Proving the ground-state spin of a dimer of edge-sharing t₂g ions with eight electrons as the crystal field varies

The cluster has six orbitals and eight electrons, with model parameters in eV:
- ions A and B: orbitals xz, yz and xy at ε = 0, with xy raised by 1; U = 1.5, J = 0.3
Each atom has Σ εᵢnᵢ + U Σ nᵢ↑nᵢ↓, plus Kanamori's (U − 5J/2)nᵢnⱼ − 2J Sᵢ·Sⱼ + J(c†ᵢ↑c†ᵢ↓cⱼ↓cⱼ↑ + h.c.) for each pair of its orbitals. The hopping −t Σσ (c†ᵢσ cⱼσ + h.c.) has t = 0.6 for A(xy)–B(xy); t = −0.2 for A(xz)–B(yz) and A(yz)–B(xz).

Let H(λ) be this Hamiltonian with λ eV added to the levels of A(xz) and B(xz). E(S) is the finite model's lowest energy with eight electrons and total spin S. Which spin is lowest at each point of 0 ≤ λ ≤ 1?

Lower bounds are rounded down (after a tiny safety margin that can shift even round values), intervals where the spin is proved are rounded inwards, and those that contain a crossing outwards. Percentages come from the printed intervals.

Values on a grid prove nothing in between, but each E is a minimum of functions linear in λ, and so is concave. It therefore lies above the chord through any two lower bounds, between their points, and below the straight line ⟨H(λ)⟩ of any one trial state, whose slope is that state's occupation of the raised orbitals. The lower bounds below come from verified Cholesky factorizations (the numbers of multiplets are 105 for S = 0 and 105 for S = 1; 0.08 s in all), and the lines from the lowest state at each point, rounded upwards.

λ | E(0) ≥ | line above E(0) | E(1) ≥ | line above E(1) | other spins ≥
0 | 11.5699 | 11.57 + 2.999λ | 11.5109 | 11.511 + 2.9983λ | 11.9999
0.2 | 12.0234 | 11.6096 + 2.0698λ | 12.0168 | 11.566 + 2.2545λ | 12.4931
0.25 | 12.1265 | 11.6127 + 2.0556λ | 12.1280 | 11.5782 + 2.2λ | 12.6017
0.5 | 12.6365 | 11.6215 + 2.0302λ | 12.6609 | 11.6169 + 2.0883λ | 13.1271
1 | 13.6474 | 11.6313 + 2.0163λ | 13.6884 | 11.6538 + 2.0348λ | 14.1503

The lines above E(0) from λ = 0.5 and 1 meet at λ ≈ 0.705036, at a height of 13.0529. The nearest rival chord, under E(1), is at 13.0822 there and clears both ends too, so S = 0 on that whole interval. Between λ = 0.2 and 0.25, the chord under E(0) minus the line 11.566 + 2.2545λ above E(1) goes from 0.0065 to −0.003125, which gives S = 1 from 0.2 up to 0.233. Between λ = 0.25 and 0.2, the chord under E(1) minus the line 11.6127 + 2.0556λ above E(0) goes from 0.0014 to −0.00702, which gives S = 0 from 0.25 down to 0.2417. The points were chosen one at a time, each near the middle of a long stretch that was still open. Using every interval's chords and the lines from its two ends, they decide this much:

point added | proved | share of the range left open
0 and 1 | S = 1 on (0, 0.06); S = 0 on (0.75, 1) | 69%
0.5 | S = 1 on (0, 0.06); S = 0 on (0.41, 1) | 35%
0.2 | S = 1 on (0, 0.23); S = 0 on (0.29, 1) | 6.0%
0.25 | S = 1 on (0, 0.2376); S = 0 on (0.2417, 1) | 0.41%

The triplet and the singlet cross somewhere in 0.2376 ≤ λ ≤ 0.2417. At λ = 0.25 their lines' slopes are 2.2 and 2.0556, so raising λ favours the singlet.